Klein–Gordon levels of a spinless particle in the tanh-regularized Coulomb potential, from both sides

In the continuum in three dimensions (ħ = c = 1, unit mass), (E − V)²ψ = (1 − ∇²)ψ with V = −0.4 tanh(0.2r)/r. Bound the lowest positive E for ℓ = 0, ℓ = 1 and ℓ = 2. Errors are relative to the binding energy 1 − E.

Bounds are rounded outwards (lower ones down, upper ones up). Errors come from the printed numbers.

In each sector, and for any φ(r), completing a square gives 1 − ∇² ≥ M = 1 + φ′ + (2ℓ + 2)φ/r − φ². A solution needs (E − V)² ≥ M somewhere, and V ≤ 0, so E ≥ inf L with L = V + √M. From above, a trial energy E < 1 is at or above the level once ⟨(E − V)²⟩ ≥ 1 + ⟨p²⟩ in some state, so any reduced radial function u gives E ≤ ⟨V⟩ + √(1 + ⟨p²⟩ − ⟨V²⟩ + ⟨V⟩²). From a simple start, and with coefficients from convex optimization, each step adds the term that does best and can be rounded and proved in interval arithmetic, with near ties going to the shorter formula. A few of the others, picked by rank, are compared with it, using unrounded and uncertified optima. The tables give L at a few radii, the lower bound's error, and the time to round and prove it. Errors are measured from the middle of a validated node count's interval.

Take ℓ = 0. As V ≥ −0.4/r, N = ½ + √(0.25 − 0.16) ≈ 0.800000 gives E ≥ N/√(N² + 0.16) ≥ 0.8944 (209%).
1. With φ = 0.18, M = 0.36/r + 0.9676 and L ≥ 0.9581, tightest at r ≈ 5.8.
2. Adding e^(−0.2r) removes 84% of the error. That gain would be 99% as large with r e^(−0.05r) and 49% with r/√(400 + r²). With φ = 0.225 − 0.225e^(−0.2r), M = 0.45/r + 0.949375 − 0.45e^(−0.2r)/r + 0.14625e^(−0.2r) − 0.050625e^(−0.4r) and L ≥ 0.9646, tightest at r ≈ 7.2.
3. Adding r/√(4 + r²) removes 91% of the error. That gain would be 99% as large with e^(−0.5r) and 56% with e^(−2r). With φ = 0.29 − 0.2738e^(−0.2r) − 0.0611r/√(4 + r²), φ′ + 2φ/r = 0.58/r + 0.05476(r − 10)e^(−0.2r)/r − 0.1222(6 + r²)/(4 + r²)^(3/2) and L ≥ 0.96569, tightest at r ≈ 10.
4. Adding r e^(−2r) removes 54% of the error. That gain would be 89% as large with r/(25 + r²) and 60% with e^(−r). With φ = 0.295 − 0.2771e^(−0.2r) − 0.06602r/√(4 + r²) − 0.048r e^(−2r), φ′ + 2φ/r = 0.59/r + 0.05542(r − 10)e^(−0.2r)/r − 0.13204(6 + r²)/(4 + r²)^(3/2) + 0.048(2r − 3)e^(−2r) and L ≥ 0.965746, tightest at r ≈ 2.3, 5.0 and 11.
A node count gives 0.965792907 < E < 0.965792908.
step | L(2) | L(4.2) | L(7.6) | L(12) | L(20) | error | time
1 | 0.9953 | 0.9610 | 0.9596 | 0.9660 | 0.9728 | 22% | 20 ms
2 | 0.9723 | 0.9662 | 0.9647 | 0.9654 | 0.9670 | 3.5% | 70 ms
3 | 0.96572 | 0.96578 | 0.96570 | 0.96571 | 0.96649 | 0.30% | 0.2 s
4 | 0.965754 | 0.965750 | 0.965767 | 0.965753 | 0.966485 | 0.14% | 0.3 s
u = r e^(−0.17r) has ⟨p²⟩ = 0.0289, ⟨V⟩ ≈ −0.04726 and ⟨V²⟩ ≈ 0.00250, so the root is about 1.01422 and E ≤ 0.9670 (3.5%). u = r e^(−0.248√(r² + 64)) has ⟨p²⟩ ≈ 0.0286078730, ⟨V⟩ ≈ −0.0483065034 and ⟨V²⟩ ≈ 0.0025436462, so the root is about 1.0140994749 and E ≤ 0.965792972 (0.00019%). The Schrödinger level, near 0.965996 with its rest mass, is too high by about 0.59%.

Take ℓ = 1. As V ≥ −0.4/r, N = ½ + √(2.25 − 0.16) ≈ 1.94568 gives E ≥ N/√(N² + 0.16) ≥ 0.9795 (18%).
1. With φ = 0.18, M = 0.72/r + 0.9676 and L ≥ 0.9809, tightest at r ≈ 11.
2. Adding e^(−0.2r) removes 94% of the error. That gain would be 82% as large with r e^(−0.05r). With φ = 0.1781 − 0.178e^(−0.2r), M = 0.7124/r + 0.96828039 − 0.712e^(−0.2r)/r + 0.0990036e^(−0.2r) − 0.031684e^(−0.4r) and L ≥ 0.982528, tightest at r ≈ 8.2 and 18.
3. Adding r e^(−0.5r) removes 49% of the error. That gain would be 14% as large with e^(−2r). With φ = 0.1766 − 0.168e^(−0.2r) − 0.018r e^(−0.5r), M = 0.7064/r + 0.96881244 − 0.672e^(−0.2r)/r + 0.0929376e^(−0.2r) − 0.028224e^(−0.4r) − 0.09e^(−0.5r) + 0.0153576r e^(−0.5r) − 0.006048r e^(−0.7r) − 0.000324r²e^(−r) and L ≥ 0.982576, tightest at r ≈ 16.
A node count gives 0.98262549 < E < 0.98262550.
step | L(4) | L(8.7) | L(14) | L(21) | L(30) | error | time
1 | 1.0049 | 0.9816 | 0.9811 | 0.9819 | 0.9825 | 9.9% | 30 ms
2 | 0.98454 | 0.982540 | 0.982568 | 0.982546 | 0.982766 | 0.56% | 0.1 s
3 | 0.982669 | 0.982604 | 0.982583 | 0.982642 | 0.982927 | 0.28% | 0.2 s
u = r² e^(−0.16r) has ⟨p²⟩ = 16/625 = 0.0256, ⟨V⟩ ≈ −0.029838 and ⟨V²⟩ ≈ 0.001048, so the root is about 1.012641 and E ≤ 0.98281 (1.1%). u = r^2.43 e^(−0.196r) has ⟨p²⟩ ≈ 0.02633477, ⟨V⟩ ≈ −0.03038450 and ⟨V²⟩ ≈ 0.00106106, so the root is about 1.01301378 and E ≤ 0.9826293 (0.022%).

Take ℓ = 2. As V ≥ −0.4/r, N = ½ + √(6.25 − 0.16) ≈ 2.96779 gives E ≥ N/√(N² + 0.16) ≥ 0.99103 (1.6%).
1. With φ = 0.1334, M = 0.8004/r + 0.98220444 and L ≥ 0.99105, tightest at r ≈ 18 and ∞.
2. Adding e^(−0.2r) removes 80% of the error. That gain would be 25% as large with r e^(−0.2r). With φ = 0.1327 − 0.077e^(−0.2r), M = 0.7962/r + 0.98239071 − 0.462e^(−0.2r)/r + 0.0358358e^(−0.2r) − 0.005929e^(−0.4r) and L ≥ 0.991147, tightest at r ≈ 13 and 32.
A node count gives 0.991171476 < E < 0.991171477.
step | L(9) | L(17) | L(25) | L(37) | L(60) | error | time
1 | 0.99288 | 0.99106 | 0.99109 | 0.99111 | 0.99110 | 1.4% | 30 ms
2 | 0.991425 | 0.991170 | 0.991154 | 0.991149 | 0.991161 | 0.28% | 0.1 s
u = r³ e^(−0.13r) has ⟨p²⟩ = 0.0169, ⟨V⟩ ≈ −0.01721041 and ⟨V²⟩ ≈ 0.00034885, so the root is about 1.00838849 and E ≤ 0.9911781 (0.075%). u = r³ e^(−0.134√(r² + 25)) has ⟨p²⟩ ≈ 0.017047821, ⟨V⟩ ≈ −0.017291212 and ⟨V²⟩ ≈ 0.000349362, so the root is about 1.008462912 and E ≤ 0.99117170 (0.0025%).

Without the node counts, the best bounds above put the steps from one of these levels to the next between 0.01678 and 0.01689, and between 0.008517 and 0.008596.